A lower bound worked in full for H₂SiS, (4e, 4o)

The model geometry is planar C2v, with these bond lengths in Å: Si–S 1.95; each Si–H 1.49. Angle: H1–Si–H2 110°. H is the Coulomb Hamiltonian of 4 electrons in the 4 natural orbitals of a ¹A₁ CASSCF/def2-SVP solution, with 14 inner orbitals (8 a₁, 2 b₁, 4 b₂) kept full.

Orbitals (C2v labels; main atomic weights):
1 (a₁): σ(Si–S); S 3p 67%, Si 3p 16%
2 (b₁): π(Si–S); S 3p 70%, Si 3p 29%
3 (b₁): π*(Si–S); Si 3p 62%, S 3p 29%
4 (a₁): σ*(Si–S); S 3p 30%, Si 3s 26%, Si 3p 17%, non-valence 15%

With E_pq = Σ_σ a†_pσ a_qσ, and leaving out the constant energy of the nuclei and inner orbitals, H = Σ h_pq E_pq + ½ Σ (pq|rs)(E_pq E_rs − δ_qr E_ps). The integrals below, rounded to whole millihartrees (mEh), define this finite model, whose lower bounds say nothing about the continuum. Those not related to them by permutation symmetry are zero.
h₁₁ = −1694, h₂₂ = −1483, h₃₃ = −1160, h₄₄ = −1093, h₁₄ = −72, h₂₃ = −138
(11|11) = 455, (22|22) = 383, (33|33) = 362, (44|44) = 432, (11|22) = 377, (11|33) = 360, (11|44) = 430, (22|33) = 350, (22|44) = 372, (33|44) = 367
(12|12) = 28, (13|13) = 32, (14|14) = 96, (23|23) = 93, (24|24) = 23, (34|34) = 36
(11|14) = 21, (11|23) = 36, (12|13) = −8, (12|24) = −2, (12|34) = 25, (13|24) = 10, (13|34) = −20, (14|22) = 24, (14|23) = 73, (14|33) = −6, (14|44) = 7, (22|23) = 52, (23|33) = 13, (23|44) = 22, (24|34) = −4

Enclose its lowest singlet energy E by a trial state and a certificate short enough to check.

Energy bounds are rounded outwards (lower ones down, upper ones up), and floors on eigenvalues and the certificate's constant are rounded down. Gaps come from the printed energies.

The determinant Φ with occupations |2200⟩ has E₀ = 2h₁₁ + 2h₂₂ + (11|11) + (22|22) + 4(11|22) − 2(12|12) = −4064. These orthogonal functions have its spin:
E₃₂E₄₁Φ, with squared norm 4 and coupling to Φ −2(13|24) + 4(14|23) = 272
E₃₂²Φ/2, with coupling to Φ (23|23) = 93, lies −2h₂₂ + 2h₃₃ − (22|22) + (33|33) − 4(11|22) + 4(11|33) + 2(12|12) − 2(13|13) = 549 above it
E₄₁²Φ/2, with coupling to Φ (14|14) = 96
E₃₁²Φ/2, with coupling to Φ (13|13) = 32
E₃₁²E₄₂²Φ/4, with coupling to Φ 0
On Φ and these, H − E₀ has the lower triangle [0; 272, 4078; 93, 242, 549; 96, 242, 0, 1169; 32, −70, 28, 36, 737; 0, 272, 96, 93, 23, 1748]. The coefficients 1, −0.05, −0.14, −0.07, −0.04, 0.02 give E ≤ −4064 − 36.7397/1.0365 ≤ −4099.44. Full CI, which is numerically exact, gives E ≤ −4101.096, so the correlation energy E₀ − E is 37.096 mEh.

On 4 electrons, H is a sum over pairs of K = (h + h′)/3 + v, where h and h′ act on the pair's two electrons and v is their repulsion. A singlet has on average 3 singlet and 3 triplet pairs. Each costs at least K's lowest eigenvalue for its spin (the D condition). The normalized pair 11 has 2×(−1694)/3 + 455 = −674.3, and 12 has (−1694 − 1483)/3 + 377 ± 28. Here are K's blocks, as rounded lower triangles, each with a floor on its eigenvalues that was proved by exact elimination.
Singlet 11, 14, 22, 23, 33, 44: [−674.3; −4.2, −403.0; 28.0, −2.8, −605.7; −11.3, 35.0, 8.5, −438.0; 32.0, −28.3, 93.0, −46.7, −411.3; 96.0, −24.0, 23.0, −5.7, 36.0, −296.7] ≥ −703.0
Singlet 12, 13, 24, 34: [−654.0; −18.0, −559.3; −2.0, 98.0, −463.7; 83.0, −50.0, −28.0, −348.0] ≥ −676.0
Triplet 12, 13, 24, 34: [−710.0; −2.0, −623.3; −2.0, −48.0, −509.7; −63.0, 10.0, −20.0, −420.0] ≥ −723.3
Triplet 14, 23: [−595.0; 15.0, −624.0] ≥ −630.4
So E ≥ −3×703.0 − 3×723.3 = −4278.9, a gap of 479% of the correlation energy.

Holes give the Q condition. The full shell has the Fock elements F₁₁ = −1694 + 455 + 2×377 − 28 + 2×360 − 32 + 2×430 − 96 = 939, F₂₂ = −1483 + 383 + 2×377 − 28 + 2×350 − 93 + 2×372 − 23 = 954, F₃₃ = −1160 + 362 + 2×360 − 32 + 2×350 − 93 + 2×367 − 36 = 1195, F₄₄ = −1093 + 432 + 2×430 − 96 + 2×372 − 23 + 2×367 − 36 = 1522, F₁₄ = 14 and F₂₃ = 55, and the energy tr(h + F) = −820. Its 4 holes have −F for h and the same repulsion, and form 3 singlet and 3 triplet pairs.
Singlet 11, 14, 22, 23, 33, 44: [−171.0; 23.1, −294.3; 28.0, −2.8, −253.0; −11.3, 35.0, 47.6, −273.3; 32.0, −28.3, 93.0, −7.5, −434.7; 96.0, 3.3, 23.0, −5.7, 36.0, −582.7] ≥ −608.8
Singlet 12, 13, 24, 34: [−226.0; 9.7, −319.3; 17.3, 98.0, −430.3; 83.0, −30.7, −0.3, −502.7] ≥ −532.3
Triplet 12, 13, 24, 34: [−282.0; 25.7, −383.3; −21.3, −48.0, −476.3; −63.0, −9.3, 7.7, −574.7] ≥ −587.9
Triplet 14, 23: [−486.3; 15.0, −459.3] ≥ −493.1
So E ≥ −820 − 3×608.8 − 3×587.9 = −4410.1, a gap of 833%.

Subtracting squares first does better. Let γ_pq = ⟨E_pq⟩ and Γ_pq,rs = Σ_στ ⟨a†_pσ a†_qτ a_sτ a_rσ⟩ = Γ_qp,sr = Γ_rs,pq in a real state, so that ⟨H⟩ = Σ h_pq γ_pq + ½ Σ (pr|qs) Γ_pq,rs. ‖B‖² is ⟨B†B⟩ summed over any spin components, P†_pq = a†_p↑a†_q↓ + a†_q↑a†_p↓ (one term if p = q), and σ_pq = a†_p σ a_q with Pauli's matrices.
s₁ = ‖σ₁₁ + 0.91σ₄₄‖² = 3γ₁₁ + 2.4843γ₄₄ − 3Γ₁₁,₁₁ − 1.82Γ₁₄,₁₄ − 3.64Γ₁₄,₄₁ − 2.4843Γ₄₄,₄₄
s₂ = ‖E₂₃ + 0.66E₁₄ + 0.23E₃₂ + 0.16E₄₁‖² = 0.0256γ₁₁ + 0.0529γ₂₂ + γ₃₃ + 0.4356γ₄₄ + 0.4612Γ₁₄,₄₁ + 1.0529Γ₂₃,₃₂ + 0.2112Γ₁₁,₄₄ + 0.6236Γ₁₂,₄₃ + 1.3936Γ₁₃,₄₂ + 0.46Γ₂₂,₃₃
s₃ = ‖P†₁₁ + 0.49P†₂₂ + 0.13P†₃₃ + 0.09P†₄₄‖² = 1.2651 − γ₁₁ − 0.2401γ₂₂ − 0.0169γ₃₃ − 0.0081γ₄₄ + 0.5Γ₁₁,₁₁ + 0.12005Γ₂₂,₂₂ + 0.00845Γ₃₃,₃₃ + 0.00405Γ₄₄,₄₄ + 0.49Γ₁₁,₂₂ + 0.13Γ₁₁,₃₃ + 0.09Γ₁₁,₄₄ + 0.0637Γ₂₂,₃₃ + 0.0441Γ₂₂,₄₄ + 0.0117Γ₃₃,₄₄
s₄ = ‖P†₂₂ + 0.27P†₂₃ + 0.12P†₃₃‖² = 1.1602 − 1.0729γ₂₂ − 0.0873γ₃₃ − 0.6048γ₂₃ + 0.5Γ₂₂,₂₂ + 0.0729Γ₂₃,₂₃ + 0.0729Γ₂₃,₃₂ + 0.0072Γ₃₃,₃₃ + 0.54Γ₂₂,₂₃ + 0.12Γ₂₂,₃₃ + 0.0648Γ₂₃,₃₃
s₅ = ‖E₁₄ + 0.12E₃₂ + 0.08E₄₁ + 0.02E₂₂‖² = 0.0064γ₁₁ + 0.0148γ₂₂ + γ₄₄ + 1.0064Γ₁₄,₄₁ + 0.0004Γ₂₂,₂₂ + 0.0144Γ₂₃,₃₂ + 0.16Γ₁₁,₄₄ + 0.0432Γ₁₂,₄₂ + 0.24Γ₁₂,₄₃ + 0.0192Γ₁₃,₄₂ + 0.0048Γ₂₂,₂₃
s₆ = ‖P†₁₁ − 0.57P†₂₃‖² = 1.6498 − γ₁₁ − 0.3249γ₂₂ − 0.3249γ₃₃ + 0.5Γ₁₁,₁₁ + 0.3249Γ₂₃,₂₃ + 0.3249Γ₂₃,₃₂ − 1.14Γ₁₁,₂₃
s₇ = ‖E₂₄ + 0.68E₁₂ − 0.65E₁₃‖² = 0.4624γ₂₂ + 0.4225γ₃₃ + γ₄₄ − 0.884γ₂₃ + 0.4624Γ₁₂,₂₁ + 0.4225Γ₁₃,₃₁ + Γ₂₄,₄₂ − 0.884Γ₁₂,₃₁ + 1.36Γ₁₄,₂₂ − 1.3Γ₁₄,₃₂
s₈ = ‖E₁₃ + 0.69E₂₄ − 0.07E₁₂ + 0.03E₄₂‖² = 0.0058γ₂₂ + γ₃₃ + 0.4761γ₄₄ − 0.14γ₂₃ + 0.0049Γ₁₂,₂₁ + Γ₁₃,₃₁ + 0.477Γ₂₄,₄₂ − 0.0042Γ₁₂,₂₄ − 0.14Γ₁₂,₃₁ + 0.06Γ₁₂,₃₄ − 0.0966Γ₁₄,₂₂ + 1.38Γ₁₄,₃₂ + 0.0414Γ₂₂,₄₄
s₉ = ‖E₁₂ + 0.48E₄₃ − 0.43E₂₁ − 0.3E₃₄‖² = 0.1849γ₁₁ + γ₂₂ + 0.2304γ₃₃ + 0.09γ₄₄ + 1.1849Γ₁₂,₂₁ + 0.3204Γ₃₄,₄₃ − 0.86Γ₁₁,₂₂ + 1.218Γ₁₃,₂₄ − 1.0128Γ₁₄,₂₃ − 0.288Γ₃₃,₄₄
s₁₀ = ‖E₁₄ − 0.13E₃₃ + 0.11E₃₂ + 0.08E₄₁‖² = 0.0064γ₁₁ + 0.0121γ₂₂ + 0.0169γ₃₃ + γ₄₄ − 0.0286γ₂₃ + 1.0064Γ₁₄,₄₁ + 0.0121Γ₂₃,₃₂ + 0.0169Γ₃₃,₃₃ + 0.16Γ₁₁,₄₄ + 0.22Γ₁₂,₄₃ + 0.0176Γ₁₃,₄₂ − 0.2808Γ₁₃,₄₃ − 0.0286Γ₂₃,₃₃

In ⟨H⟩ − 15.1s₁ − 128s₂ − 151s₃ − 57.6s₄ − 116s₅ − 9.9s₆ − 4.2s₇ − 61s₈ − 56s₉ − 88s₁₀, these coefficients change:
constant: −1.2651×151 − 1.1602×57.6 − 1.6498×9.9 ≥ −274.2
γ₁₁: −1694 − 3×15.1 − 0.0256×128 + 151 − 0.0064×116 + 9.9 − 0.1849×56 − 0.0064×88 ≈ −1593.34
γ₂₂: −1483 − 0.0529×128 + 0.2401×151 + 1.0729×57.6 − 0.0148×116 + 0.3249×9.9 − 0.4624×4.2 − 0.0058×61 − 56 − 0.0121×88 ≈ −1449.58
γ₃₃: −1160 − 128 + 0.0169×151 + 0.0873×57.6 + 0.3249×9.9 − 0.4225×4.2 − 61 − 0.2304×56 − 0.0169×88 ≈ −1354.37
γ₄₄: −1093 − 2.4843×15.1 − 0.4356×128 + 0.0081×151 − 116 − 4.2 − 0.4761×61 − 0.09×56 − 88 ≈ −1427.33
γ₂₃: −276 + 0.6048×57.6 + 0.884×4.2 + 0.14×61 + 0.0286×88 ≈ −226.39
Γ₁₁,₁₁: 227.5 + 3×15.1 − 0.5×151 − 0.5×9.9 = 192.35
Γ₁₂,₂₁: 28 − 0.4624×4.2 − 0.0049×61 − 1.1849×56 ≈ −40.6
Γ₁₃,₃₁: 32 − 0.4225×4.2 − 61 ≈ −30.77
Γ₁₄,₁₄: 430 + 1.82×15.1 ≈ 457.48
Γ₁₄,₄₁: 96 + 3.64×15.1 − 0.4612×128 − 1.0064×116 − 1.0064×88 ≈ −113.38
Γ₂₂,₂₂: 191.5 − 0.12005×151 − 0.5×57.6 − 0.0004×116 ≈ 144.53
Γ₂₃,₂₃: 350 − 0.0729×57.6 − 0.3249×9.9 ≈ 342.58
Γ₂₃,₃₂: 93 − 1.0529×128 − 0.0729×57.6 − 0.0144×116 − 0.3249×9.9 − 0.0121×88 ≈ −51.92
Γ₂₄,₄₂: 23 − 4.2 − 0.477×61 ≈ −10.3
Γ₃₃,₃₃: 181 − 0.00845×151 − 0.0072×57.6 − 0.0169×88 ≈ 177.82
Γ₃₄,₄₃: 36 − 0.3204×56 ≈ 18.06
Γ₄₄,₄₄: 216 + 2.4843×15.1 − 0.00405×151 ≈ 252.9
Γ₁₁,₂₂: 28 − 0.49×151 + 0.86×56 = 2.17
Γ₁₁,₂₃: −16 + 1.14×9.9 ≈ −4.71
Γ₁₁,₃₃: 32 − 0.13×151 = 12.37
Γ₁₁,₄₄: 96 − 0.2112×128 − 0.09×151 − 0.16×116 − 0.16×88 ≈ 22.74
Γ₁₂,₂₄: −4 + 0.0042×61 ≈ −3.74
Γ₁₂,₃₁: −16 + 0.884×4.2 + 0.14×61 ≈ −3.75
Γ₁₂,₃₄: 20 − 0.06×61 = 16.34
Γ₁₂,₄₂: 48 − 0.0432×116 ≈ 42.99
Γ₁₂,₄₃: 146 − 0.6236×128 − 0.24×116 − 0.22×88 ≈ 18.98
Γ₁₃,₂₄: 50 − 1.218×56 ≈ −18.21
Γ₁₃,₄₂: 146 − 1.3936×128 − 0.0192×116 − 0.0176×88 ≈ −36.16
Γ₁₃,₄₃: −12 + 0.2808×88 ≈ 12.71
Γ₁₄,₂₂: −4 − 1.36×4.2 + 0.0966×61 ≈ −3.82
Γ₁₄,₂₃: 50 + 1.0128×56 ≈ 106.72
Γ₁₄,₃₂: 20 + 1.3×4.2 − 1.38×61 = −58.72
Γ₂₂,₂₃: 104 − 0.54×57.6 − 0.0048×116 ≈ 72.34
Γ₂₂,₃₃: 93 − 0.46×128 − 0.0637×151 − 0.12×57.6 ≈ 17.59
Γ₂₂,₄₄: 23 − 0.0441×151 − 0.0414×61 ≈ 13.82
Γ₂₃,₃₃: 26 − 0.0648×57.6 + 0.0286×88 ≈ 24.78
Γ₃₃,₄₄: 36 − 0.0117×151 + 0.288×56 ≈ 50.36
Sharing each, unrounded, among its equal moments gives new integrals, and a new K.
Singlet 11, 14, 22, 23, 33, 44: [−677.52; −4.24, −662.78; 2.17, −2.70, −677.33; −3.33, 24.00, −2.21, −643.99; 12.37, −28.28, 17.59, −35.84, −547.27; 22.74, −24.04, 13.82, −5.66, 50.36, −445.75] ≥ −680.41
Singlet 12, 13, 24, 34: [−677.90; −3.61, −653.34; −4.38, −27.18, −597.27; 17.66, −37.64, −19.73, −542.17] ≥ −680.27
Triplet 12, 13, 24, 34: [−596.71; 0.14, −591.79; 0.63, 8.97, −576.67; −1.32, −2.36, −11.73, −578.29] ≥ −596.84
Triplet 14, 23: [−436.03; 82.72, −540.14] ≥ −585.83
So E ≥ −274.2 − 3×680.41 − 3×596.84 = −4105.95, a gap of 13%, and with the short trial state −4105.95 ≤ E ≤ −4099.44.

What each square buys, with the weights optimized afresh each time:
square | E ≥ with those up to it | E ≥ with all but it
s₁ | −4232.4 | −4209.8
s₂ | −4189.3 | −4152.7
s₃ | −4155.9 | −4154.7
s₄ | −4133.7 | −4138.2
s₅ | −4121.2 | −4106.9
s₆ | −4118.5 | −4109.4
s₇ | −4116.3 | −4108.6
s₈ | −4114.4 | −4115.9
s₉ | −4106.5 | −4114.4
s₁₀ | −4105.4 | −4106.5

A semidefinite program over all squares of aa, a†a† and a†a (DQG) certifies −4102.232 (a gap of 3.1%, in 0.06 s). Adding T1 and T2′, the sums of two squares of cubic operators whose three-electron terms cancel, gives −4101.100 (a gap of 0.011%, in 0.2 s).